Proving the ground-state spin of the dianion of heptafulvene as the repulsion varies

The neutral parent is C₈H₈, with the SMILES C=C1C=CC=CC=C1. Its eight carbons, numbered in that order, have one π orbital each, and the eight bonds are 1–2–…–8 and 2–8. The Hamiltonian is H = −Σ tᵢⱼhᵢⱼ + U Σ nᵢ↑nᵢ↓ + V Σ (nᵢ − 1)(nⱼ − 1), where hᵢⱼ = Σσ (c†ᵢσ cⱼσ + h.c.) hops along a bond. The hopping tᵢⱼ is 0.9 on 2–3, 2–8, 4–5 and 6–7, and 1.1 on the other bonds, with V = 1 on the bonds.

E(S) is the finite model's lowest energy with 10 electrons and total spin S. Which spin is lowest at each point of 3 ≤ U ≤ 8?

Lower bounds are rounded down, intervals where the spin is proved are rounded inwards, and those that contain a crossing outwards. Percentages come from the printed intervals.

The Hückel levels are −2.070, −1.439, −1.283, −0.344, 0.573, 0.808, 1.810 and 1.945, so 10 free electrons close a shell below a gap of 0.235. Values on a grid prove nothing in between, but each E is a minimum of functions linear in U, and so is concave. It therefore lies above the chord through any two lower bounds, between their points, and below the straight line ⟨H(U)⟩ of any one trial state, whose slope is that state's number of doubly occupied sites. The lower bounds below come from verified Cholesky factorizations (the numbers of multiplets are 1176 for S = 0 and 1512 for S = 1; 9.7 s in all), and the lines from the lowest state at each point, rounded upwards.

U | E(0) ≥ | line above E(0) | E(1) ≥ | line above E(1) | other spins ≥
3 | −1.3765 | −9.7982 + 2.8073U | −1.2810 | −9.3779 + 2.699U | 0.3286
4 | 1.3198 | −9.0682 + 2.5971U | 1.3362 | −8.8282 + 2.5412U | 2.6673
4.3 | 2.0912 | −8.859 + 2.5466U | 2.0923 | −8.6599 + 2.5006U | 3.3533
4.5 | 2.5974 | −8.7232 + 2.5158U | 2.5899 | −8.5484 + 2.4753U | 3.8071
5 | 3.8377 | −8.3982 + 2.4472U | 3.8128 | −8.2754 + 2.4177U | 4.9300
6 | 6.2286 | −7.8154 + 2.3407U | 6.1816 | −7.7662 + 2.3247U | 7.1334
6.9 | 8.3023 | −7.3674 + 2.271U | 8.2442 | −7.3609 + 2.2617U | 9.0781
8 | 10.7620 | −6.8134 + 2.197U | 10.6987 | −6.9355 + 2.2043U | 11.4180

The lines above E(1) from U = 6.9 and 8 meet at U ≈ 7.41115, at a height of 9.4009. The nearest rival chord, under E(0), is at 9.4453 there and clears both ends too, so S = 1 on that whole interval. Between U = 4 and 3, the chord under E(1) minus the line −9.0682 + 2.5971U above E(0) goes from 0.0160 to −0.0041, which gives S = 0 from 4 down to 3.204. Between U = 4.5 and 4.3, the chord under E(0) minus the line −8.5484 + 2.4753U above E(1) goes from 0.00695 to −0.00419, which gives S = 1 from 4.5 down to 4.376. The points were chosen one at a time, each near the middle of a long stretch that was still open. Using every interval's chords and the lines from its two ends, they decide this much:

point added | proved | share of the range left open
3 and 8 | S = 0 on (3, 3.23); S = 1 on (7.72, 8) | 90%
6 | S = 0 on (3, 3.29); S = 1 on (5.78, 6.8) and (6.99, 8) | 54%
4 | S = 0 on (3, 4.09); S = 1 on (5.65, 6.8) and (6.99, 8) | 35%
5 | S = 0 on (3, 4.13); S = 1 on (4.76, 6.8) and (6.99, 8) | 16%
4.5 | S = 0 on (3, 4.17); S = 1 on (4.42, 6.8) and (6.99, 8) | 8.8%
4.3 | S = 0 on (3, 4.31); S = 1 on (4.35, 6.8) and (6.99, 8) | 4.6%
6.9 | S = 0 on (3, 4.315); S = 1 on (4.349, 8) | 0.68%

The singlet and the triplet cross somewhere in 4.315 ≤ U ≤ 4.349. At U = 4.3 their lines' slopes are 2.5466 and 2.5006, so raising U favours the triplet.